The 1sσ level of SH¹⁶⁺ at R = 0.6 bohr

An electron in ℝ³ has H = −½Δ − 16/r_A − 1/r_B in atomic units, with A and B fixed 0.6 apart. In ξ = (r_A+r_B)/0.6 and η = (r_B−r_A)/0.6, 1sσ has axial angular momentum m = 0, no node in ξ and no node in η. We enclose the 1sσ eigenvalue E.

Bounds are rounded outwards (lower ones down, upper ones up). Gaps and percentages come from the printed numbers, unless stated otherwise.

At R = 0 the level is the 1s state of charge 17, at −289/2. At large R, 1sσ becomes A's n = 1 parabolic state with n₁ = 0, n₂ = 0, at −128. The multipole series −128 − 1/R estimates −129.6667, without proof.

With E = −(50/9)p², 2r_Ar_B(H−E) splits into
X = −∂(ξ²−1)∂ + p²(ξ²−1) − 10.2ξ on ξ > 1 and Y = −∂(1−η²)∂ + p²(1−η²) − 9η on |η| < 1.
Let α be X's lowest eigenvalue, and β Y's lowest. Both grow with p, and they cancel at the p of 1sσ. So any p and λ with α ≥ λ ≥ −β prove E ≥ −(50/9)p², and the reverse inequalities prove the reverse.

For a lower bound take p = 4.85 and λ = −0.6, and put ν = 10.2/2p = 102/97 and x = 9.7(ξ−1). Expand in Laguerre functions, f = e^(−x/2) Σ cₖLₖ(x). X is the diagonal 19.4(k+1/2) − ν(ν−1) − 10.2, plus D†D with D = x d/dx + x/2 − 5/97. D†D is a sum of squares that link neighbouring k. Dropping the squares that reach k ≥ 2 can only lower X + 0.6. It leaves a diagonal tail ≥ 38.8 and this form, exact in the proof and rounded here:
0.04580c₀² + 19.45c₁² + (0.05155c₀ + c₁)².
Gaussian elimination, here and below on the exact form, gives the pivots 0.0485 (c₀), 20.4 (c₁). Each negative one counts an eigenvalue under λ, and with no negative pivot, α ≥ −0.6.

On series Σ (2l+1)uₗPₗ(η) of Legendre polynomials, Y − 0.6 has the form Σ [(2l+1)(l²+l−9.6)uₗ² + 9(l+1)(uₗ−uₗ₊₁)² + 23.5225(l+1)(l+2)(uₗ−uₗ₊₂)²/(2l+3)]. Dropping the squares that reach l ≥ 8 leaves a tail ≥ 62.4 and this symmetric 8×8 band matrix:
l | diagonal | to l+1 | to l+2 | pivot
0 | 15.08 | −9 | −15.68 | 15.1
1 | 32.43 | −18 | −28.23 | 27.1
2 | 83.01 | −27 | −40.32 | 39.0
3 | 160.3 | −36 | −52.27 | 51.8
4 | 279.1 | −45 | −64.15 | 69.2
5 | 451.7 | −54 | −76.00 | 119
6 | 602.4 | −63 | – | 261
7 | 835.0 | – | – | 663
With no negative pivot, β ≥ 0.6 and E ≥ −(50/9)(4.85)² ≥ −130.7.

For an upper bound keep every square, but set the coefficients with k ≥ 2 or l ≥ 8 to zero, which can only raise α and β. At p = 4.82, λ = −0.6 and ν = 255/241, X + 0.6 gives
−0.02147c₀² + 19.26c₁² + (0.05809c₀ + c₁)² + (−0.9419c₁)²,
which is about −0.018 at (c₀, c₁) = (1, 0), so α < −0.6. Y − 0.6 gives Σ [(2l+1)(l²+l−9.6)uₗ² + 9(l+1)(uₗ−uₗ₊₁)² + 23.2324(l+1)(l+2)(uₗ−uₗ₊₂)²/(2l+3)], which is about −164 at (u₀, u₁, u₂, u₃, u₄, u₅, u₆, u₇) = (50, 40, 25, 13, 6, 2, 1, 0). So β < 0.6 and E < −129.0.

Keeping N Laguerre and L Legendre terms, and tuning p, gives these bounds on E. The spreads are the distances between the two bounds on α, and on β, at the true p.
N | L | α spread | β spread | lower | upper | gap/(−E) | time
0 | 0 | – | – | −499 | none | – | 5 ms
2 | 2 | 6×10⁻⁶ | 15 | −419 | −77 | 264% | 5 ms
2 | 4 | 6×10⁻⁶ | 4 | −215 | −120 | 73% | 6 ms
2 | 6 | 6×10⁻⁶ | 0.3 | −133.6 | −129.2 | 3.4% | 6 ms
2 | 8 | 6×10⁻⁶ | 0.005 | −129.734 | −129.661 | 0.056% | 6 ms
2 | 10 | 6×10⁻⁶ | 4×10⁻⁵ | −129.66750 | −129.66690 | 0.00046% | 7 ms
3 | 12 | 5×10⁻⁸ | 1×10⁻⁷ | −129.6669449 | −129.6669426 | 1.8×10⁻⁶% | 7 ms
The first row, with no squares, solves 2p + 5.1/p − 26.01/p² = 19.2. With long cuts but one whole group of squares omitted, the bound is −319 without p²(1−η²) (146% too low), −143 without 9(1−η) (10% too low) and −129.707 without D†D (0.031% too low).

Uncertified, the eigenfunctions of X and Y for 1sσ have ⟨ξ⟩ = 1.104, ⟨ξ²⟩ = 1.230, ⟨η⟩ = 0.896 and ⟨η²⟩ = 0.813. So ⟨1/r_A⟩ = (10/3)(1.104 + 0.896)/(1.230 − 0.813) = 16.0, ⟨1/r_B⟩ = (10/3)(1.104 − 0.896)/(1.230 − 0.813) = 1.66. Their unrounded values give ⟨−½Δ⟩ = 128 and, by the virial theorem, dE/dR = 2.8.

Changing the number of η nodes from 0, cuts that reach a gap of 0.01% before rounding give:
level | ξ, η nodes | p | N | L | E
1sσ | 0, 0 | 4.8 | 2 | 9 | [−129.68, −129.66]
2pσ | 0, 1 | 2.5 | 2 | 8 | [−34.310, −34.307]
3dσ | 0, 2 | 1.7 | 3 | 8 | [−16.947, −16.946]
4fσ | 0, 3 | 1.3 | 4 | 8 | [−9.2488, −9.2483]
5gσ | 0, 4 | 1.0 | 5 | 9 | [−5.8216, −5.8214]